A moment bootstrap for the extended Hubbard model on the chain at n = 1

Spin-½ electrons move on an infinite one-dimensional lattice. The bonds are j–(j+1). Each site has two bonds.

  H = Σ_bonds [−t T_ij + V q_i q_j] + Σ_sites (U/2) q_i²,

with T_ij = Σ_σ (c†_iσ c_jσ + h.c.) and q_i = n_i − 1. Here t = 1, V = 0.5 and U = 3. There is n = 1 electron per site, and e is the ground-state energy per site. Which families of operators raise the lower bound on e most?

Bounds on e are rounded outwards (lower ones down, upper ones up). Gaps and percentages come from the rounded bounds.

For any operators O_a, the matrix ⟨O_a† O_b⟩ is positive semidefinite. The expectation values (moments) of a ground state averaged over the symmetries of H, particle–hole included, obey this. So the least energy of all symmetric moments that do, and that have the given density, is a lower bound, which a sum of squares certifies. The equation of motion
  [c_1↑, H] = −[c_0↑ + c_2↑] + 3(n_1↓ − ½) c_1↑ + 0.5 [q_0 + q_2] c_1↑
suggests which O to try.

Positive density matrices on single bonds, kept throughout, give e ≥ −1.5616. At that optimum the amplitudes g = ⟨c†_i↑ c_j↑⟩ around a site have Σg² = 2 × 0.4851² ≈ 0.471, above Pauli's limit ⟨n↑⟩(1 − ⟨n↑⟩) = 0.500 × 0.500 ≈ 0.250. Operators are taken from windows: those of radius 0 to 10, counted in bonds, around the sites 0 1 2 3 4 5 6 7 hold 8, 10, 12, 14, …, 26 and 28 sites. Taking as O every c_i and c†_i in the largest window gives −1.1610. That optimum has Σg² = 2 × 0.31898² ≈ 0.203. The site is empty, spin up, spin down or doubly occupied with probabilities 0.0575, 0.4425, 0.4425 and 0.0575, for which Cauchy–Schwarz allows 0.4425(√0.0575 + √0.0575)² ≈ 0.102, so no state has these moments. Adding b_iσ = (2n_i,−σ − 1)c_iσ gives −0.9029. With windows of radius 0, 1, 2, 3, 5, 8 and 10 this bound is −0.9143, −0.9078, −0.9051, −0.9040, −0.9032, −0.9029 and −0.9029.

Upper bounds come from trial states. Uncorrelated sites, filled at random so as to minimize just the on-site terms, have energy 0. A Hartree–Fock state in a doubled cell (local spins up to 0.27, hardly any net spin) gives e ≤ −0.6696. Matrix-product states of bond dimension 16, 40 and 100 give e ≤ −0.7467, −0.7496 and −0.7500. A gap is the distance from a lower bound to −0.7500, relative to the energy 0.7500 gained over the uncorrelated sites.

Each round now tries every remaining family and keeps the best. One-site operators fill the window of radius 7, and the others that of radius 6, which has 19 bonds. Here a pair i, j is a bond; a triple i, j, k is any three connected sites; l is two bonds from i; S is the spin. Adjoints and all spin components are included. The 4-site ρ is the density matrix of the sites 0 1 2 3. A ground state also has ⟨[H, O]⟩ = 0, which is tried for number-conserving O of low degree whose equation needs no new moments. Trials above a size limit were skipped. Each entry is the rise of the rounded lower bound, in percent of the distance 0.1529 from −0.9029 to the upper bound, and 0 stands for anything under 0.05.
family | new moments at first | round 1 | round 2 | round 3 | round 4 | round 5 | round 6
{n_i, n_i², S_i, c†_i c_j} | 150 | 48.3 | 4.2 | 1.4 | 0.6 | 0.1 | kept
{c_i c_i, c_i c_j} | 56 | 0 | 0.3 | 0.8 | 0.2 | 0 | 0
q_i c_j | 72 | 53.0 | 4.4 | 3.1 | 1.9 | not tried | not tried
S_i c_j | 98 | 45.3 | 4.9 | 6.0 | kept | kept | kept
c†_i c_j c_j | 72 | 7.5 | 1.8 | 2.9 | 1.6 | not tried | not tried
S_i S_j | 53 | 0 | 0 | 0 | 0 | 0 | 1.2
{c†_i b_j, b†_i b_j} | 279 | 0 | 0 | 0 | 0 | 0 | not tried
S_i b_j | 98 | 39.3 | 4.3 | 4.3 | 3.5 | kept | kept
c†_i c_j c_k | 363 | 23.7 | 7.9 | kept | kept | kept | kept
c†_i c_l | 70 | 0 | 0 | 0 | 0 | 0 | 0.1
S_i c_l | 99 | 11.4 | 3.9 | 3.3 | 1.4 | not tried | not tried
4-site ρ | 252 | 67.7 | kept | kept | kept | kept | kept
⟨[H, O]⟩ = 0 | 0 | no equations | 0.6 | 0.2 | 0.2 | 0.1 | 0.1
Once {n_i, n_i², S_i, c†_i c_j} is in, the gain from S_i S_j grows from 0% to 1.2%. Most of what q_i c_j offered in round 1 is also supplied by 4-site ρ. Most of what {n_i, n_i², S_i, c†_i c_j} offered in round 1 is also supplied by 4-site ρ.

In the ladder each row adds to those above it. The last columns are some uncertified means at one optimum. Sums and limits use their unrounded values.
added | moments | largest matrix | seconds for this solve alone | lower bound | gap | q_i² | T_ij | q_i q_j | S_i·S_j | Σg² | its Cauchy–Schwarz limit
bonds only | 7 | 4 | <0.1 | −1.5616 | 108% | 0.379 | 1.940 | −0.379 | −0.466 | 0.471 | 0.235
c_i | 20 | 28 | <0.1 | −1.1610 | 55% | 0.115 | 1.276 | −0.115 | −0.664 | 0.203 | 0.102
b_i | 46 | 56 | <0.1 | −0.9029 | 20% | 0.282 | 1.184 | −0.282 | −0.365 | 0.175 | 0.202
4-site ρ | 298 | 56 | 0.3 | −0.7994 | 6.6% | 0.290 | 1.162 | −0.144 | −0.317 | 0.169 | 0.206
c†_i c_j c_k | 640 | 164 | 3 | −0.7873 | 5.0% | 0.288 | 1.150 | −0.137 | −0.276 | 0.165 | 0.205
S_i c_j | 872 | 202 | 5 | −0.7781 | 3.7% | 0.288 | 1.141 | −0.138 | −0.276 | 0.163 | 0.205
S_i b_j | 1168 | 240 | 9 | −0.7728 | 3.0% | 0.291 | 1.142 | −0.135 | −0.279 | 0.163 | 0.206
{n_i, n_i², S_i, c†_i c_j} | 1299 | 240 | 7 | −0.7726 | 3.0% | 0.291 | 1.142 | −0.135 | −0.279 | 0.163 | 0.206
S_i S_j | 1396 | 240 | 11 | −0.7708 | 2.8% | 0.297 | 1.148 | −0.136 | −0.266 | 0.165 | 0.209
A spin with two neighbours has Σ_j S_i·S_j ≥ −1. In the row 'b_i', a site holds a spin with probability 0.718, which allows −0.718, yet the sum is −0.730. The later rows respect this to 0.01.

From the bound −0.7708 after round 6, leaving out c_i costs 0.0166; b_i costs 0.0101; c†_i c_j c_k costs 0.0094; S_i c_j costs 0.0078; 4-site ρ costs 0.0074; S_i b_j costs 0.0057; {n_i, n_i², S_i, c†_i c_j} costs 0.0020; S_i S_j costs 0.0018.

The gap 0.0208 of the best bound splits among the terms of H by the difference of their uncertified means:
term | coefficient per site | mean in the bound | in the best trial state | part of the gap
q_i² | 1.5 | 0.2969 | 0.2978 | 0.001
T_ij | −1 | 1.1481 | 1.1315 | 0.017
q_i q_j | 0.5 | −0.1360 | −0.1306 | 0.003

Result: −0.7708 ≤ e ≤ −0.7500, a gap of 2.8%. The best mean-field energy found, −0.6696, is too high by 0.0804 to 0.1012.